Is there a gap in a chain of 4 species with biased exchange?

Each site of an infinite chain has the states |0⟩, |1⟩, |2⟩, |3⟩, and H = Σhᵢ, where hᵢ acts on 2 consecutive sites as P₁ + P₂ + P₃ + P₄ + P₅ + P₆, with orthogonal projectors on
P₁: |01⟩ − 4|10⟩
P₂: 2|02⟩ − 3|20⟩
P₃: 2|03⟩ − 3|30⟩
P₄: |12⟩ − 2|21⟩
P₅: |13⟩ − 4|31⟩
P₆: |23⟩ − 2|32⟩
Bound Δ, the infimum of the positive spectrum over all finite defects and domain walls between zero-energy states.

All bounds are rounded outwards (lower ones down, upper ones up). The factor after “at least” comes from the printed bounds, and is rounded down.

The moves conserve the counts N(1), N(2) and N(3). Up to period 3, the repeating patterns on which no term acts are 0, 1, 2 and 3.

Upper bounds. H maps a finite defect in such patterns only to other shapes and positions of it, and any positive level among these is at least Δ (z is the Bloch phase per step, tried at ±1). A search of hundreds of defects for low levels gave these examples:
- …000 1 000… only hops, in steps of 1. On it 17H = 17 − 4z − 4z⁻¹. At z = 1 this is 9/17.
- …111 2 111… only hops, in steps of 1. On it 5H = 5 − 2z − 2z⁻¹. At z = 1 this is 1/5.
- …000 2 000… only hops, in steps of 1. On it 13H = 13 − 6z − 6z⁻¹. At z = 1 this is 1/13.

On 3 sites, h₁+h₂ splits the strings on which it acts into connected classes. Those with the lowest nonzero levels are:
002 020 200 (and 3 more with this spectrum): [[4,−6,0], [−6,13,−6], [0,−6,9]]/13, eigenvalues 0, 7/13, 19/13
012 021 102 120 201 210: [[286,−442,−260,0,0,0], [−442,1224,0,0,−510,0], [−260,0,1380,−510,0,0], [0,0,−510,986,0,−442], [0,−510,0,0,830,−260], [0,0,0,−442,−260,1924]]/1105, characteristic polynomial x(x − 2)(221x² − 442x + 168)², eigenvalues 0, 0.510 (×2), 1.49 (×2), 2
013 031 103 130 301 310: [[26,−52,−52,0,0,0], [−52,276,0,0,−102,0], [−52,0,276,−102,0,0], [0,0,−102,166,0,−52], [0,−102,0,0,166,−52], [0,0,0,−52,−52,416]]/221, characteristic polynomial x(x − 2)(3757x² − 7514x + 2724)², eigenvalues 0, 0.476 (×2), 1.52 (×2), 2
023 032 203 230 302 320: [[33,−26,−30,0,0,0], [−26,72,0,0,−30,0], [−30,0,65,−30,0,0], [0,0,−30,58,0,−26], [0,−30,0,0,65,−30], [0,0,0,−26,−30,97]]/65, eigenvalues 0, 7/13 (×2), 19/13 (×2), 2
112 121 211 (and 3 more with this spectrum): [[1,−2,0], [−2,5,−2], [0,−2,4]]/5, eigenvalues 0, 3/5, 7/5

Lower bounds. Let εₘ be the least nonzero level of m consecutive terms with open ends. Terms more than 1 apart commute, so their products are ≥ 0, and ‖h‖ ≤ 1. Squaring the block and adding its translates, as Knabe did, then gives Δ ≥ (mεₘ − 1)/(m − 1), which no length below makes positive. Gosset and Mozgunov's weights j(m + 1 − j) on the terms give (35/32)(ε₅ − 1/7) at m = 5. A semidefinite program also finds a γ for which H² − γH splits into positive m-term pieces and positive distant products, so Δ ≥ γ.
m | largest matrix | εₘ ≥ | in the class of | Gosset–Mozgunov | unknowns in the program | γ | seconds
2 | 6 | 0.4756 | 013 | none | 6 | 0.0769230 | 0.07
3 | 24 | 0.2989 | 0013 | none | – | not run | 0.03
4 | 60 | 0.2199 | 00013 | 0.0236 | – | not run | 0.07
5 | 180 | 0.1775 | 000013 | 0.0378 | – | not run | 0.3

A short certificate, checked exactly, is M = {h₁,h₂} + ΣᵢΣ_P aᵢ(P) Pᵢ ≥ 0, where h = ΣP:
projector | a₁, a₂ | 1 − Σa
P₁ | 2/3, 10/39 | 1/13
P₂, P₃ | 6/13, 6/13 | 1/13
P₄, P₆ | 1/3, 23/39 | 1/13
P₅ | 1/4, 35/52 | 1/13
The anticommutators have total weight 1 at distance 1, as in H², and farther terms commute and have products ≥ 0. So the translates of M add up to at most H² − (1/13)H, and Δ ≥ 1/13. On each class of connected states on which a term acts, M is
001 010 100 (and 1 more with this spectrum): [[170,−836,624], [−836,4410,−4264], [624,−4264,7072]]/11271, eigenvalues 0, 0.119, 0.914
002 020 200 (and 3 more with this spectrum): [[24,−60,36], [−60,150,−90], [36,−90,54]]/169, eigenvalues 0 (×2), 228/169
012 021 102 120 201 210: eigenvalues 0, 0.0107, 0.0126, 1.49, 1.51, …
013 031 103 130 301 310: eigenvalues 0, 0.00729, 0.00921, 1.62, 1.65, …
023 032 203 230 302 320: [[971,−1222,−1134,540,468,0], [−1222,2804,468,0,−1836,540], [−1134,468,2250,−1584,0,468], [540,0,−1584,1681,468,−1742], [468,−1836,0,468,2250,−2286], [0,540,468,−1742,−2286,4294]]/2535, eigenvalues 0 (×2), 0.0130, 228/169, 1.39, 2.87
112 121 211 (and 3 more with this spectrum): [[115,−308,156], [−308,837,−442], [156,−442,260]]/975, characteristic polynomial x(24375x² − 30300x + 749), eigenvalues 0, 0.0252, 1.22
113 131 311 (and 1 more with this spectrum): [[595,−2588,832], [−2588,11405,−4212], [832,−4212,3536]]/15028, eigenvalues 0, 0.116, 0.918
123 132 213 231 312 321: eigenvalues 0, 0.0867, 0.125, 0.938, 0.997, …

The certificate meets the last defect's level, so Δ = 1/13 exactly. The level ε₅ exceeds Δ by a factor of at least 2.3.